Relaxation rate of a birth–death process with saturating self-activation

A count n = 0, 1, 2, … rises by one at rate b(n) = 6 + 2n/(n + 6) (inflow + saturating self-activation) and falls by one at rate d(n) = 0.25n(n − 1) + 2 min(n, 6) (pairwise competition + service). Bound the generator's gap Δ, with no cut-off on n.

Bounds are rounded outwards (lower ones down, upper ones up), and the constant B in Hardy's inequality is rounded up. Percentages come from the printed bounds.

For any observable f, the differences f(n+1) − f(n) decay under a tridiagonal matrix whose row n is −d(n), a(n) = b(n) + d(n+1), −b(n+1). Constants drop out, so its lowest level is Δ. A positive trial vector with successive ratios v(n) gives Chen's Barta-type bound Δ ≥ inf κ(n), κ = a(n) − d(n)/v(n−1) − b(n+1)v(n).
With v = 1, κ = (n³ + 13n² + 42n − 24)/[2(n + 6)(n + 7)] for n ≥ 6, and runs 12/7, 16/7, 17/6, 101/30, 214/55, 97/22, …. Its least value is at n = 0, so Δ ≥ 12/7.

From π(n+1)/π(n) = b(n)/d(n+1), the equilibrium π runs 0.064, 0.193, 0.270, 0.234, 0.142, 0.064, 0.023, 0.0071, …, with median 2. Hardy's inequality gives Δ ≥ 1/(4B), where B is the largest product of a tail's probability and the resistance Σ1/(πb) between it and the median. From the unrounded π, the largest on each side are 0.06442 × 3.410 for n ≤ 0 and 0.2384 × 1.211 for n ≥ 4. So Δ ≥ 1/(4 × 0.289) ≥ 0.865.

To force κ ≥ x, take p(n) = b(n+1)v(n) from the pivots p(n) = a(n) − x − b(n)d(n)/p(n−1):
n | b | d | a | p at x = 2.91, rounded down | at 2.92, up
0 | 6 | 0 | 8 | 5.09 | 5.08
1 | 44/7 | 2 | 151/14 | 5.405 | 5.392
2 | 6.5 | 4.5 | 14 | 5.678 | 5.656
3 | 20/3 | 7.5 | 53/3 | 5.95 | 5.907
4 | 6.8 | 11 | 21.8 | 6.318 | 6.218
5 | 76/11 | 15 | 581/22 | 7.095 | 6.822
6 | 7 | 19.5 | 29.5 | – | 6.572
7 | 92/13 | 22.5 | 430/13 | – | 5.929
8 | 50/7 | 26 | 260/7 | – | 2.9
9 | 7.2 | 30 | 41.7 | – | −35.7
As p(5) ≥ b(6), continue with v = 1. Then κ(6 + j) − 2.91 ≥ (50j³ + 1259j² + 8025j + 204)/[100(j + 12)(j + 13)] ≥ 0, so Δ ≥ 2.91. The pivot −35.7 shows that a finite block has a level at or below 2.92, so Δ ≤ 2.92.

The same two tests, with x optimized:
pivots kept | tail v | Δ ≥ | Δ ≤ | width over the best upper bound | seconds
2 | 1 | 2.14 | 5.59 | 118% | 0.1
3 | 1 | 2.48 | 4.34 | 64% | 0.09
5 | 1 | 2.854 | 3.24 | 13% | 0.1
7 | 1 | 2.9137 | 2.965 | 1.8% | 0.1
9 | 1 | 2.91648 | 2.9208 | 0.15% | 0.1
10 | 1 | 2.91676 | 2.91772 | 0.033% | 0.1
12 | 1 | 2.91684 | 2.91688 | 0.0014% | 0.1

So 2.91684 ≤ Δ ≤ 2.91688, a width of 0.0014% of the upper bound. Hardy reaches 30% of that bound, and v = 1 reaches 59%. The test function n has ⟨b⟩/Var n ≈ 6.55/2.19, about 1.03 times that bound (uncertified).